Barta bounds for the 1sσ level of LiH³⁺ at R = 2

An electron in ℝ³ has H = −½Δ − 3/r_A − 1/r_B in atomic units, with A and B fixed 2 apart. With ξ = (r_A+r_B)/2 and η = (r_B−r_A)/2, 1sσ is f(ξ)g(η), where f has no node and g has no node. We enclose its energy E without any integral.

Bounds are rounded outwards (lower ones down, upper ones up). Gaps come from the printed bounds.

The atomic ψ = exp(−3r_A) has Hψ/ψ = −9/2 − 1/r_B, which has no floor. With both cusps, exp(−3r_A − r_B) has Hψ/ψ = −5 − 3cos θ, where AB subtends θ at the electron, so −8 ≤ E ≤ −2.

For E = −(1/2)p², 2r_Ar_B(H−E) acts on fg as the sum of
X = −(ξ²−1)∂² − 2ξ∂ + p²(ξ²−1) − 8ξ and Y = −(1−η²)∂² + 2η∂ + p²(1−η²) − 4η.
X's lowest eigenvalue α and Y's lowest β grow with p and cancel at 1sσ, so α + β ≥ 0 at some p proves E ≥ −(1/2)p². By Barta's inequality they lie within the ranges of Xf/f and Yg/g for positive trial functions.

From below, take p = 3.173, t = (ξ−1)/(ξ+1) in [0,1), and f = (ξ+1)^(0.261) e^(−3.173ξ)h(t). Then Xf/f has the term (6.346×1.261 − 8)ξ ≥ 0.002306, and the rest is −1.9173 − 0.0681t − [t(1−t)²h″ + (1 − 14.17t + 0.478t²)h′]/h. Put h = exp(∫v dt) with v = 0.005. That makes the rest
−1.9223 + 0.0027t − 0.0023t² − (3×10⁻⁵)t³,
whose turning and end values are −1.9223 at t = 0, −1.9215 at 0.57 and −1.9220 at 1. Adding the ξ term's 0.002306, α ≥ −1.920.
Put g = exp(∫v dη) with v = 2.457 + 0.964η − 0.457η². Then Yg/g = 10.0679 − 4η − 10.0679η² − (1−η²)(7.0008 + 3.8231η − 1.3164η² − 0.8811η³ + 0.2088η⁴) + 2η(2.457 + 0.964η − 0.457η²)
= 3.0671 − 2.9091η + 0.1773η² + 3.7902η³ − 1.5253η⁴ − 0.8811η⁵ + 0.2088η⁶,
whose turning and end values are 1.9280 at η = −1, 4.0293 at −0.48, 1.9278 at 0.71, 1.9457 at 0.91 and 1.9280 at 1. So β ≥ 1.927, α + β ≥ 0.007, and E ≥ −(1/2)(3.173)² ≥ −5.034. Here and below, coefficients are shown rounded, but each step and value uses the exact ones.

From above, take p = 3.16, and f = (ξ+1)^(0.265) e^(−3.16ξ)h(t). Then Xf/f has the term (6.32×1.265 − 8)ξ ≤ −0.0052, and the rest is −1.9398 − 0.0702t − [t(1−t)²h″ + (1 − 14.11t + 0.47t²)h′]/h. Put h = exp(∫v dt) with v = 0.005. That makes the rest
−1.9448 + 0.0003t − 0.0023t² − (3×10⁻⁵)t³,
whose turning and end values are −1.9448 at t = 0, −1.9448 at 0.07 and −1.9468 at 1. Adding the ξ term's −0.0052, α ≤ −1.949.
Put g = exp(∫v dη) with v = 2.809 + 0.228η − 0.067η². Then Yg/g = 9.9856 − 4η − 9.9856η² − (1−η²)(8.1185 + 1.1469η − 0.3244η² − 0.0306η³ + 0.0045η⁴) + 2η(2.809 + 0.228η − 0.067η²)
= 1.8671 + 0.4711η − 1.0867η² + 1.0435η³ − 0.3289η⁴ − 0.0306η⁵ + 0.0045η⁶,
whose turning and end values are −1.0280 at η = −1, 1.9401 at 0.46, 1.9387 at 0.70, 1.9403 at 0.95 and 1.9400 at 1. So β ≤ 1.941, α + β ≤ −0.008, and E ≤ −(1/2)(3.16)² ≤ −4.9928.

At p = 3.173, α's floor −1.920 becomes −1.99 without the coefficient 0.005. At p = 3.173, β's floor 1.927 becomes −2.99 without the coefficient 2.457, 0.00 without the coefficient 0.964 and 1.01 without the coefficient −0.457. Without (ξ+1)^(0.261), Xf/f would fall like −1.654ξ and give no bound.

Tuning p and the polynomials in the two exponents, of the listed degrees in t and η, gives these bounds on E. It starts from a fit to the finite-difference results below. The slack is how far the floors lie under α and β at the true p.
degrees | lower | upper | gap/(−E) | slack under α, β | time
0, 0 | −17.4 | −1.9 | 310% | 0.07, 6 | 4 ms
0, 1 | −8.01 | −4.97 | 61% | 0.07, 2 | 30 ms
1, 2 | −5.19 | −4.99 | 4.0% | 0.0001, 0.2 | 70 ms
1, 3 | −5.028 | −5.000 | 0.56% | 0.0001, 0.03 | 80 ms
2, 4 | −5.0059 | −5.0015 | 0.088% | <10⁻⁶, 0.005 | 80 ms
3, 6 | −5.00220 | −5.00191 | 0.0058% | <10⁻⁶, 0.0002 | 90 ms
4, 8 | −5.002066 | −5.002026 | 0.00080% | <10⁻⁶, 6×10⁻⁵ | 0.2 s

Finite differences, uncertified, give E ≈ −5.00204 and α = −β ≈ −1.944. At degree 3, the best Yg/g touches its floor at −1.00 (weight 0.01), 0.71 (weight 0.57) and 1.00 (weight 0.42), the weights being the Lagrange multipliers of the search for the highest floor. As a distribution these have ⟨η⟩ = 0.81 and ⟨η²⟩ = 0.72, against the true 0.83 and 0.72.